Confining the equilibrium size of ¹A₁ in two electrons on four charges 2/3 (pair of crossed bonds R apart)

Two electrons move in the continuum around fixed point charges: the bonds X(1)–X(2) and X(3)–X(4) have length R and are perpendicular to each other and to the line between their midpoints, which are R apart. In atomic units Ĥ = h₁ + h₂ + 1/r₁₂ + C/R, with h = −∇²/2 − (2/3)/r_X(1) − (2/3)/r_X(2) − (2/3)/r_X(3) − (2/3)/r_X(4). Here C/R is the centres' exact repulsion, so C is 2·(4/9)/1 + 4·(4/9)/1.225 ≈ 2.340. The point group is D2d, with X(1) at (0.35, −0.35, −0.50)R, X(2) at (−0.35, 0.35, −0.50)R, X(3) at (0.35, 0.35, 0.50)R and X(4) at (−0.35, −0.35, 0.50)R. E(R) is the lowest level in ¹A₁ (totally symmetric). Where is its minimum, with the shape held fixed?

Bounds are rounded outwards (lower ones down, upper ones up), C is rounded down in the bound for small R, and each chord's constant term comes from its rounded slope. Gaps and percentages come from the printed numbers, and the gaps are rounded up.

At each size, h is replaced by certified lower bounds on its levels, and 1/r₁₂ by the smaller (Q r₁₂ Q)⁻¹ on a set Q of orbital pairs. That is Bazley's lower bound on E, and it also gives a ρ below the next level. A normalized ψ of K correlated Gaussians gives the upper bound λ, with residual r = (Ĥ − λ)ψ. For a shift c that makes Ĥ + c positive, (Ĥ − E)(Ĥ − ρ)/(Ĥ + c) ≥ 0. This weighted form of Temple's inequality puts E within the gap μ(ρ + c)/(ρ − λ) of λ, for a certified μ ≥ ⟨r|(Ĥ + c)⁻¹|r⟩, rounded up far enough to cover the rounding of λ. An uncertified scan with a small basis locates the well and guides the choice of sizes. At R = 1.69, where ρ = −0.341 and c = 2.616:

K | λ | weighted gap
8 | −0.8383 | 0.00229·2.275/0.4973 ≤ 0.0105
16 | −0.83909 | 0.000314·2.275/0.49809 ≤ 0.00144
32 | −0.839204 | 3.47×10⁻⁵·2.275/0.498204 ≤ 0.000159
64 | −0.8392160 | 4.59×10⁻⁶·2.275/0.4982160 ≤ 0.0000210
128 | −0.83921752 | 6.33×10⁻⁷·2.275/0.49821752 ≤ 0.00000290

The well's lowest upper bound is U = −0.83921752, at R = 1.69. Other sizes, each with its own c, can do with fewer Gaussians where they lie well above that:

R | Bazley | ρ | K | λ | weighted gap | best lower bound L | seconds
0.5 | 0.5800 | 1.776 | 8 | 0.6223 | 0.00375·5.896/1.1537 ≤ 0.0192 | 0.6031 | 7.7
1.2 | −0.7991 | −0.044 | 16 | −0.77264 | 0.000294·3.106/0.72864 ≤ 0.00126 | −0.77390 | 8.6
1.58 | −0.8548 | −0.234 | 32 | −0.837048 | 3.05×10⁻⁵·2.465/0.603048 ≤ 0.000125 | −0.837173 | 12
1.667 | −0.8555 | −0.264 | 128 | −0.83912614 | 6.05×10⁻⁷·2.373/0.57512614 ≤ 0.00000250 | −0.83912864 | 72
1.685 | −0.8560 | −0.340 | 128 | −0.83921221 | 5.72×10⁻⁷·2.292/0.49921221 ≤ 0.00000263 | −0.83921484 | 59
1.69 | −0.8558 | −0.341 | 128 | −0.83921752 | 6.33×10⁻⁷·2.275/0.49821752 ≤ 0.00000290 | −0.83922042 | 73
1.697 | −0.8558 | −0.342 | 128 | −0.83921177 | 8.12×10⁻⁷·2.279/0.49721177 ≤ 0.00000373 | −0.83921550 | 72
1.715 | −0.8553 | −0.338 | 128 | −0.83912884 | 5.16×10⁻⁷·2.008/0.50112884 ≤ 0.00000207 | −0.83913091 | 79
1.81 | −0.8521 | −0.362 | 32 | −0.837225 | 3.86×10⁻⁵·1.935/0.475225 ≤ 0.000158 | −0.837383 | 13
2.3 | −0.8145 | −0.421 | 16 | −0.80489 | 0.000444·1.592/0.38389 ≤ 0.00185 | −0.80674 | 8.9
5 | −0.6025 | −0.469 | 8 | −0.5998 | 0.00269·1.213/0.1308 ≤ 0.0250 | −0.6025 | 8.0
11 | −0.4821 | −0.464 | 8 | −0.4807 | 0.000428·1.414/0.0167 ≤ 0.0363 | −0.4821 | 6.6

Scaling lengths by R turns R²Ĥ into a kinetic energy plus R times a fixed potential, so R²E is concave and lies above its chords. Between sizes a and b, R²(E − U) is therefore at least its own chord less |U|(R − a)(b − R). Give each size with L > U the reach w = R√((L − U)/|U|), rounded down. By Cauchy–Schwarz, E stays above U between two sizes whose reaches add up to more than the step between them:

R | L − U | w | w + next w, against the step
0.5 | 1.44231752 | 0.655 | 0.989 > 0.7
1.2 | 0.06531752 | 0.334 | 0.4119 > 0.38
1.58 | 0.00204452 | 0.0779 | 0.095 > 0.087
1.667 | 0.00008888 | 0.0171 | 0.02011 > 0.018
1.685 | 0.00000268 | 0.00301 | —
1.69 | −0.00000290 | no reach | —
1.697 | 0.00000202 | 0.00263 | 0.02003 > 0.018
1.715 | 0.00008661 | 0.0174 | 0.102 > 0.095
1.81 | 0.00183452 | 0.0846 | 0.5366 > 0.49
2.3 | 0.03247752 | 0.452 | 3.102 > 2.7
5 | 0.23671752 | 2.65 | 9.82 > 6
11 | 0.35711752 | 7.17 | —

For small R, uniting the centres and dropping the electrons' repulsion (1s², charge 8/3) gives E ≥ −64/9 + 2.3404/R, which is at least 0.69 up to R = 0.3. Its reach there is 0.404, and 1.059 > 0.2 joins it to R = 0.5. For large R, the lowest level of h is above −0.3862 at R = 11 and never falls on stretching (Lieb and Simon), so from there on E ≥ −0.7724 > U. Over all R, then, E is lowest between R = 1.685 and 1.697 (±0.35%). The chords there, rounded down to R²E ≥ 2.39516093 − 2.83553750R and 2.40340470 − 2.84041547R, keep E above −0.8392206 and −0.8392220, so that minimum is in [−0.8392220, −0.83921752]. The minimum is between 0.39477307 and 0.3947776 below separated centres with one 1s electron on a charge 2/3 and one 1s electron on another charge 2/3 (−2/9 − 2/9 = −4/9), a depth known to ±0.00057%. Other ways of breaking up, or of changing shape, may lie lower. Bazley's bounds alone first exceed U at R = 1.2 and 2.3, going outwards.